Branching on symmetry in a 2-RDM bound: 7 electrons in 7 orbitals of the pentadienyl radical with its C3–C4–C5–H11 dihedral at 0°

The pentadienyl radical (C₅H₇, SMILES C=C[CH]C=C, with its heavy atoms numbered from the left), with its C3–C4–C5–H11 dihedral at 0°. Bond lengths in Å: C4–C5 1.35; C5–H12 1.08. We keep 7 electrons in 7 localized ROHF/6-31G orbitals of the doublet, and freeze the other 30. Filled in the mean field: 1 = σ(C4–C5), 2 = σ(C5–H12), 3 = π(C4–C5). Half filled: 4 = p(C1) − p(C3) + p(C5). Empty: 5 = π*(C4–C5), 6 = σ*(C5–H12), 7 = σ*(C4–C5).

H = Σ h_pq E_pq + ½ Σ (pq|rs)(E_pq E_rs − δ_qr E_ps), where E_pq = a_p†a_q + b_p†b_q, and a and b annihilate up and down electrons. Our bounds are for this finite model, defined by these rounded integrals, with h_pq = h_qp, (pq|rs) = (qp|rs) = (rs|pq) and all others zero. Repulsion integrals under 12 were replaced by their mean field. All energies are in millihartree.
h11 = −3603, h22 = −3055, h33 = −2637, h44 = −1775, h55 = −2355, h66 = −2173, h77 = −2359, h12 = −136, h16 = −54, h17 = 130, h26 = −358, h27 = 88, h34 = −305, h35 = −7, h45 = 364, h67 = 45
(11|11) = 751, (11|22) = 410, (11|33) = 480, (11|44) = 281, (11|55) = 491, (11|66) = 421, (11|77) = 678, (22|22) = 692, (22|33) = 336, (22|44) = 220, (22|55) = 353, (22|66) = 646, (22|77) = 423, (33|33) = 414, (33|44) = 282, (33|55) = 428, (33|66) = 335, (33|77) = 467, (44|44) = 344, (44|55) = 296, (44|66) = 220, (44|77) = 281, (55|55) = 465, (55|66) = 352, (55|77) = 498, (66|66) = 651, (66|77) = 433, (77|77) = 664
(12|12) = 15, (13|13) = 54, (15|15) = 23, (16|16) = 19, (17|17) = 147, (23|23) = 15, (25|25) = 19, (26|26) = 159, (27|27) = 21, (34|34) = 60, (35|35) = 110, (37|37) = 23, (45|45) = 62, (56|56) = 14, (57|57) = 38, (67|67) = 23
(11|26) = 103, (11|27) = −33, (11|34) = 76, (11|35) = 35, (11|45) = −69, (22|12) = 23, (22|16) = 27, (22|17) = −88, (22|34) = 94, (22|35) = −73, (22|45) = −96, (33|17) = 16, (33|26) = 65, (33|27) = −17, (33|34) = 36, (33|35) = 38, (33|45) = −39, (44|26) = 37, (44|34) = −39, (44|45) = 41, (55|17) = 26, (55|26) = 74, (55|27) = −16, (55|34) = 33, (55|35) = 48, (55|45) = −38, (66|12) = 15, (66|16) = 20, (66|17) = −94, (66|34) = 91, (66|35) = −71, (66|45) = −93, (77|26) = 107, (77|27) = −25, (77|34) = 70, (77|35) = 35, (77|45) = −71
(12|16) = 15, (12|17) = −13, (12|27) = −13, (12|67) = −14, (13|14) = 20, (13|25) = −14, (13|57) = 41, (14|57) = 14, (15|37) = 23, (16|27) = −13, (16|67) = −18, (17|26) = −38, (17|34) = −39, (17|35) = 94, (17|45) = 39, (23|24) = 12, (23|25) = −16, (23|56) = −12, (24|25) = −13, (25|56) = 14, (26|34) = 25, (26|35) = −26, (26|45) = −27, (27|67) = 18, (34|35) = −30, (34|45) = −57, (35|45) = 26

We want a narrow window on the energy E of the lowest doublet. Does symmetry help more than further positivity conditions? The variational 2-RDM (two-electron reduced density matrix) lower bound, or bootstrap, is a semidefinite program. Its unknowns are the one- and two-body moments (expectation values), and it minimizes ⟨H⟩ under conditions that the true state meets. The moments that it finds, the minimizer, need not be those of any state. They can be taken real, and averaged over spin rotations and the changes of orbitals' signs that leave H unchanged. For an open shell, averaging over rotations makes the program smaller but the bound weaker. We start with the sum rules ⟨N⟩ = 7, ⟨E_pq N⟩ = 7⟨E_pq⟩ and ⟨S²⟩ = ¾, and with ⟨O†O⟩ ≥ 0 for every O that removes two electrons (the P condition), adds two (Q) or moves one (G). Our plan from the start is to branch on a symmetry. In the first step we compare that with some cheap conditions, and then we set a target for the gap. At each later step we try further conditions, going on to larger ones, up to a limit, if none gains much. We shortlist them by their results, and from that list keep the cheapest that meets the target, or else the cheapest that gains at least two thirds as much as the best.

For orbital 1, say, α1 = a1†a1, β1 = b1†b1, α1′ = 1 − α1, n1 = E11, m1 = 2 − n1, S1 is its spin, and z1, s1 and d1 project on zero, single and double occupation. A configuration lists the number of electrons in each orbital. The upper bound comes from a trial state, here the lowest doublet eigenvector, at −12337.346. Its main configurations, with their weights rounded down, are 2221000 93.1%, 2211100 2.8%, 2201200 1.6%, 2021020 0.70%, 1211101 0.58%, 0221002 0.28%. Numbers are computed in floating point unless they are called proved. Proved bounds are rounded outwards. Unproved energies and gains can be off by 1 in their last digit, as we round them so that they add up. Working uses the printed numbers, an expectation value given without working uses the unrounded moments, and a 0 may be a small number rounded.

Step 1. P, Q and G give −12347.521, which leaves a gap of 10.175. We show a few of the moments, rounded, in units of 10⁻⁴. We mostly pick ones that differ a lot from the trial state's, or that a test below depends on.
moment | meaning | trial state | minimizer
m2m3 | holes in σ(C5–H12) times holes in π(C4–C5) | 22 | 245
m3n5 | holes in π(C4–C5) times electrons in π*(C4–C5) | 1076 | 1319
m3n6 | holes in π(C4–C5) times electrons in σ*(C5–H12) | 22 | 256
n5n6 | electrons in π*(C4–C5) times electrons in σ*(C5–H12) | 22 | 248
S4·S5 | spin correlation of orbital 4 and π*(C4–C5) | −153 | −187
E53 | an electron from π(C4–C5) to π*(C4–C5) | 65 | 80
E51E73 | electrons from σ(C4–C5) to π*(C4–C5) and from π(C4–C5) to σ*(C4–C5) | 100 | −211
Against the trial state, the minimizer changes the terms of H that move no electrons by +10.77. Among the others, it saves most on moving two electrons from σ(C4–C5) and π(C4–C5) to π*(C4–C5) and σ*(C4–C5) (−6.71), then an electron from π(C4–C5) to π*(C4–C5) (−3.82), then a pair from π(C4–C5) to π*(C4–C5) (−3.28).

To find the numbered tests, we scan thousands of simple inequalities at the minimizer, and pick a few that it breaks, favouring short ones with a large estimated gain.

(1) X = α4 + α5 − α3′ takes integer values, so X(X − 1) ≥ 0.
⟨½X(X − 1)⟩ = ⟨α3′ − α3′α4 − α3′α5 + α4α5⟩ = 398 − 262 − 317 + 128 = −53, which is impossible. The trial state gives 6.1.

Erdahl's T1 condition is ⟨O†O + OO†⟩ ≥ 0 for any sum O of products of three annihilators. The three-body terms cancel. T2 is like T1, but for products of a creator followed by two annihilators. Three sets in braces give the orbitals for each of O's three factors. Doublet or quartet limits O to that spin. We can ask that a few orbitals have a positive reduced density matrix, with only the electron numbers and spins that the other orbitals can complete. Its higher moments are new unknowns, shared with any other condition on those orbitals.
A condition's cost is its number of Lagrange multipliers: one for an equation or inequality, and r(r + 1)/2 for each spin block with r rows, which makes 3724 for P, Q and G. Its least eigenvalue is that of its matrix at the current minimizer, in the moments' units, with a row for each distinct product of operators. Its gain is the rise in the bound when we add it and solve again. A density matrix has a row for each allowed state. Higher moments are chosen to make the least eigenvalue as large as possible, even where kept conditions share them.
To search for good orbitals for a type of condition, we estimate the gains of many choices, solve with up to three of the most promising, and list the best. Other candidates may just take the orbitals of a numbered test. In all we solve with 11 conditions, and list 5.
condition | cost | least eigenvalue | gain
(1) alone | 1 | – | 0.716
density matrix of {3,4,5} | 105 | −8.9 | 2.307
doublet T1 on {4,5}{1,3,5}{4,5,7} | 231 | −53 | 1.545
T1 on {4,5}{1,3,5}{4,5,7} | 259 | −54 | 2.385
T2 on {3,4,5}†{3,4}{4,5} | 276 | −123 | 1.589

Now consider symmetry. Every term of H changes the number of electrons in {3,4,5} by an even amount, so an eigenstate can be taken to have a definite parity there, which is that of the number of singly occupied orbitals.
{3,4,5} is odd in the trial state, which requires four inequalities. The minimizer does worst on 1 + s3 − s4 − s5 ≥ 0, with ⟨1 + s3 − s4 − s5⟩ = 10000 + 208 − 9942 − 217 = 49, which passes this test.

We can add the density matrix of such a set with both parities, or branch: solve once with only its even states and once with only its odd ones, and take the lower of the two bounds.
orbitals | both parities | even | odd | gain
{3,4,5} | −12345.214 | −12076.248 | −12345.195 | 2.326
As planned, we branch on {3,4,5}, which gains less than the best of the conditions above, even though we put a low cap on their cost. The density matrix with both parities already gives 2.307 of that gain. Adding all of T1 instead would gain 8.377 at a cost of 6958. The even branch is already above the trial state, so only the odd one needs more work, and its gap is 7.849. We set a target of 2. From now on, a density matrix keeps only the states that can occur in that branch.

Step 2.
moment | meaning | trial state | minimizer
d7 | σ*(C4–C5) doubly occupied | 33 | 59
m2m3 | holes in σ(C5–H12) times holes in π(C4–C5) | 22 | 277
m3n6 | holes in π(C4–C5) times electrons in σ*(C5–H12) | 22 | 279
S5·S7 | spin correlation of π*(C4–C5) and σ*(C4–C5) | −26 | −59
E51E73 | electrons from σ(C4–C5) to π*(C4–C5) and from π(C4–C5) to σ*(C4–C5) | 100 | −480

The negative eigenvalues of the whole T1 matrix, over spin orbitals, add up to −1922 in those units, with most weight on products of the orbitals 157 (6%), 246 (5%), 137 (5%) and 347 (5%). Those of T2 add up to −8543, led by 5†36 (4%), 3†25 (3%), 3†15 (3%) and 3†17 (3%).

(2) W = 3 S1·S7 + 2 S5·S7 vanishes unless σ*(C4–C5) has an unpaired electron. If only orbital 1 has one too, W ≥ −9/4, and if only 5 has, W ≥ −3/2. If both have, W is 5/4 in the quartet and −5/4 ± ½√7 in the doublets. So, rounding down, W ≥ −(21/8) s7.
⟨(21/8) s7 + 3 S1·S7 + 2 S5·S7⟩ = (21/8)(57) + 3(−39) + 2(−59) ≈ −85, which is impossible. The trial state gives 18.8.

(3) X = α1′ + β5 + β7 − β1′ − α7 takes integer values, so X(X − 1) ≥ 0.
⟨½X(X − 1)⟩ = ⟨β1′ + α7 − α1′β1′ + α1′β5 − β1′β5 − α1′α7 + β1′α7 + α1′β7 − β1′β7 − β5α7 + β5β7 − α7β7⟩ = 87 + 88 − 57 + 55 − 42 − 86 + 59 + 59 − 86 − 67 + 28 − 59 = −21, which is impossible. The trial state gives 11.6.

(4) The spin of π*(C4–C5) can couple to σ*(C4–C5) only while that holds one electron, and S5·S7 is −¾ in a singlet and ¼ in a triplet. So S5·S7 ≥ −¾ s7.
⟨¾ s7 + S5·S7⟩ = ¾(57) + (−59) = −16.25, which is impossible. The trial state gives 30.

Braces limit O to some orbitals.
We solve with 18 conditions, and list 10.
condition | cost | least eigenvalue | gain
density matrix of {5,7} | 15 | −2.7 | 0.064
quartet T2 on {1,5,7} | 45 | −23 | 0.879
quartet T2 on {1,3,5,7}†{1,7}{5,7} | 78 | −23 | 1.350
density matrix of {1,5,7} | 105 | −1.9 | 2.022
(3) for every choice of orbitals | 105 | – | 0.316
doublet T2 on {1,7}†{3,4,5}{3,4,5} | 171 | −42 | 1.287
(2) for every choice of orbitals | 210 | – | 0.946
T1 on {1,3,5,7} | 220 | −31 | 2.241
T1 on {4,5}{1,3,5}{4,5,7} | 259 | −27 | 1.051
T2 on {1,3,4,5,7}†{7}{1,5} | 265 | −25 | 1.336
We keep the density matrix of {1,5,7}, and the gap falls to 5.827.

Step 3.
moment | meaning | trial state | minimizer
z1 | σ(C4–C5) empty | 33 | 48
n5n6 | electrons in π*(C4–C5) times electrons in σ*(C5–H12) | 22 | 269
S1·S4 | spin correlation of σ(C4–C5) and orbital 4 | −1 | −66
E53 | an electron from π(C4–C5) to π*(C4–C5) | 65 | 64
E51E73 | electrons from σ(C4–C5) to π*(C4–C5) and from π(C4–C5) to σ*(C4–C5) | 100 | −165

The negative eigenvalues of T1 add up to −1674, led by 246 (7%), 126 (6%), 157 (5%) and 147 (5%). Those of T2 add up to −7150, led by 5†36 (3%), 3†25 (3%), 5†26 (3%) and 6†26 (2%).

(5) The spin of σ(C4–C5) can't pair fully with π(C4–C5), orbital 4 and σ*(C4–C5) at once. They have spin j ≤ 3/2, and its product with a spin ½ is at least −(j + 1)/2. So S1·(S3 + S4 + S7) ≥ −(5/4) s1.
⟨(5/4) s1 + S1·S3 + S1·S4 + S1·S7⟩ = (5/4)(75) + (−43) + (−66) + (−43) ≈ −58, which is impossible. The trial state gives 24.9. Mixing in 58/82.9 ≈ 70% of the trial state would repair it, so alone it can close at most that much of the gap.

We solve with 35 conditions, and list 12. From a long list like this one we also drop some at random, but never the best of all.
condition | cost | least eigenvalue | gain
(5) alone | 1 | – | 0.035
doublet T2 on {3,4,5}†{6}{2,6} | 45 | −38 | 0.289
density matrix of {2,5,6} | 105 | −3.7 | 0.409
T2 on {3,4,5}†{6}{1,2,6} | 141 | −44 | 0.450
T1 on {1,3,5,7} | 220 | −15 | 0.712
T1 on {1,2}{2,6}{3,4,5} | 276 | −47 | 0.432
quartet T2 on {1,2,6,7} | 300 | −20 | 0.562
T2 on {2,3,4,5}†{1,2}{6,7} | 664 | −45 | 0.639
T1 on {1,3,4,5,7} | 875 | −27 | 1.440
quartet T2 on {1,2,5,6,7} | 1275 | −21 | 0.840
T1 on {1,2,5}{2,6,7}{1,2,4,6} | 1299 | −44 | 1.202
T2 on {2,3,4,5,6,7}†{1,2}{6,7} | 1476 | −45 | 0.777
We keep T1 on {1,3,4,5,7}, and the gap falls to 4.387.

Step 4.
moment | meaning | trial state | minimizer
m2m3 | holes in σ(C5–H12) times holes in π(C4–C5) | 22 | 217
m3n6 | holes in π(C4–C5) times electrons in σ*(C5–H12) | 22 | 219
S4·S6 | spin correlation of orbital 4 and σ*(C5–H12) | 0 | 19
S5·S6 | spin correlation of π*(C4–C5) and σ*(C5–H12) | −1 | 14
E51E73 | electrons from σ(C4–C5) to π*(C4–C5) and from π(C4–C5) to σ*(C4–C5) | 100 | −83
Against the trial state, the minimizer changes the terms of H that move no electrons by +6.75. Among the others, it saves most on moving two electrons from σ(C4–C5) and π(C4–C5) to π*(C4–C5) and σ*(C4–C5) (−2.36), then a pair from σ(C5–H12) to σ*(C5–H12) (−1.33), then a pair from σ(C4–C5) to σ*(C4–C5) (−0.79).

The negative eigenvalues of T1 add up to −1259, led by 126 (8%), 246 (8%), 236 (7%) and 256 (5%). Those of T2 add up to −5227, led by 4†26 (3%), 5†26 (3%), 5†36 (3%) and 3†25 (3%).

(6) Let T = S2 + S6, the spin of σ(C5–H12) and σ*(C5–H12), and R = S − T. They must couple to spin ½, so T·S = ½(S² + T² − R²) is 0 if T² = 0, and otherwise has these ranges: T² = ¾, −¼ to ¾; T² = 2, −½ to 1. So T² − T·S ≥ 0.
⟨T·R⟩ = ⟨S1·S2 + S2·S3 + S2·S4 + S2·S5 + S2·S7 + S1·S6 + S3·S6 + S4·S6 + S5·S6 + S6·S7⟩ = −8 + 11 + (−4) + (−10) + 1 + 1 + (−1) + 19 + 14 + 0 = 23
With T·S = T² + T·R, ⟨T² − T·S⟩ = ⟨−T·R⟩ = −23, which is impossible. The trial state gives 4.9. So alone it can close at most 23/27.9 ≈ 82% of the gap.

We solve with 21 conditions, and list 11.
condition | cost | least eigenvalue | gain
(6) alone | 1 | – | 0.179
(6) for every choice of orbitals | 21 | – | 0.179
T2 on {2,3,4,5,6}†{6}{2,5,6} | 380 | −46 | 0.411
doublet T2 on {2,3,4,5}†{6}{1,2,5,6} | 406 | −49 | 0.491
quartet T1 | 630 | −15 | 0.373
quartet T2 on {1,2,5,6}†{1,5,6,7}{2,5,6,7} | 820 | −22 | 0.608
T1 on {1,2,5}{2,6,7}{1,2,4,6} | 1299 | −39 | 0.766
T1 on {2,5}{1,2,6}{1,2,3,4,5,7} | 1415 | −46 | 1.044
quartet T2 on {1,2,6}†{2,3,6,7}{1,3,4,5,6,7} | 1485 | −24 | 0.713
T1 on {1,2,3,5,6,7} | 2695 | −32 | 1.548
T1 on {1,2,6}{1,2,3,5}{2,3,4,5,6,7} | 3487 | −49 | 1.942
We keep T1 on {1,2,3,5,6,7}, and the gap falls to 2.839.

Step 5.
moment | meaning | trial state | minimizer
d6 | σ*(C5–H12) doubly occupied | 77 | 84
m2m3 | holes in σ(C5–H12) times holes in π(C4–C5) | 22 | 141
S4·S6 | spin correlation of orbital 4 and σ*(C5–H12) | 0 | 30
E51E73 | electrons from σ(C4–C5) to π*(C4–C5) and from π(C4–C5) to σ*(C4–C5) | 100 | −67
E52E24 | electrons from σ(C5–H12) to π*(C4–C5) and from orbital 4 to σ(C5–H12) | −4 | 43

The negative eigenvalues of T1 add up to −352, led by 246 (26%), 236 (9%), 256 (8%) and 244 (5%). Those of T2 add up to −1726, led by 4†26 (6%), 6†46 (5%), 2†24 (5%) and 2†25 (4%).

(7) The spin of orbital 4 can couple to σ*(C5–H12) only while that holds one electron. So S4·S6 ≤ ¼ s6.
⟨¼ s6 − S4·S6⟩ = ¼(20) − 30 = −25, which is impossible. The trial state gives 4.6. So alone it can close at most 25/29.6 ≈ 84% of the gap.

(8) This tests the amplitude for moving an electron from π(C4–C5) to orbital 4 with the T1 operators u = a2b4a6, v = b2a3a6, w = b2a5a6 and x = b2a4a6, writing (u,v) for ⟨u†v + vu†⟩.
(u,u) = ⟨α2β4α6 + α2′β4′α6′⟩ = ⟨α2′ − α2′β4 − α2′α6 + β4α6⟩ = 101 − 58 − 93 + 41 = −9, which is already impossible
(v,v) = ⟨β2α3α6 + β2′α3′α6′⟩ = ⟨α6 + β2′α3′ − β2′α6 − α3′α6⟩ = 94 + 36 − 86 − 33 = 11
(w,w) = ⟨β2α5α6 + β2′α5′α6′⟩ = ⟨β2′ − β2′α5 − β2′α6 + α5α6⟩ = 101 − 35 − 86 + 30 = 10
(x,x) = ⟨β2α4α6 + β2′α4′α6′⟩ = ⟨β2′ − β2′α4 − β2′α6 + α4α6⟩ = 101 − 58 − 86 + 61 = 18
(u,v) = ⟨−a2†b4†b2a3⟩ = 17
(u,w) = ⟨−a5†b2†b4a2⟩ = −16
(u,x) = ⟨−a2†b4†b2a4⟩ = 3
(v,w) = ⟨−a5†a3β2′ + a5†a3α6⟩ = −2 + 3 = 1
(v,x) = ⟨−a4†a3β2′ + a4†a3α6⟩ = −9 + (−5) = −14
(w,x) = ⟨−a5†a4β2′ + a5†a4α6⟩ = −(−10) + 5 = 15
For O = 4u − 2v + 2w − x, (O,O) = 16(−9) + 4(11) + 4(10) + 18 − 16(17) + 16(−16) − 8(3) − 8(1) + 4(−14) − 4(15) = −718, which is impossible. The trial state gives 108.

We solve with 13 conditions, and list 10.
condition | cost | least eigenvalue | gain
(7) alone | 1 | – | 0.057
(8) with any coefficients | 10 | −29 | 0.372
(7) for every choice of orbitals | 42 | – | 0.156
quartet T1 | 630 | −2.7 | 0.020
doublet T2 on {2,3,6}†{2,4,6}{2,3,4,5,7} | 3081 | −53 | 0.497
T1 on {1,2,6}{1,2,3,5}{2,3,4,5,6,7} | 3487 | −44 | 0.687
T2 on {2,3,4,6}†{2,3,6}{2,3,4,5} | 3906 | −51 | 0.505
doublet T2 on {2,5,6,7}†{2,3,4,6}{2,4,5,6} | 4278 | −53 | 0.533
all of T1 | 6958 | −45 | 1.092
quartet T2 | 10878 | −26 | 0.758
The last addition has cut the gain of quartet T1 from 0.373 to 0.020. We keep all of T1, and the gap falls to 1.747.

T2′ extends T2 by letting each of its two squares add its own single annihilators, on any of the same orbitals, to O.
That meets the target. Without branching, the same additions and the density matrix of {3,4,5} with both parities would leave 1.777. For comparison, the odd branch would leave 1.749 with all of T1 at a cost of 6958, or 0.263 with all of T2′ at a cost of 74781.

For the member of the multiplet with Sz = S, which S₊ annihilates, instead of the average over rotations, P, Q and G alone would cost 10675 and leave an energy gap of 4.761.

For the conditions that we kept, the Lagrange multipliers write H as a constant plus terms with nonnegative expectation values (a sum-of-squares certificate, too long to print). Rounding them and the trial state, checking in exact arithmetic and rounding the result outwards proves that the even branch is at least −12076.249, and that −12339.094 ≤ E ≤ −12337.346.
Evaluating the certificate in the trial state shows where the remaining gap is, rounded so as to add up: 0.072 in P, 0.077 in Q, 0.615 in G, 0.032 in the density matrix of {3,4,5}, 0.010 in the density matrix of {1,5,7} and 0.941 in all of T1. The other conditions have under 0.001 each.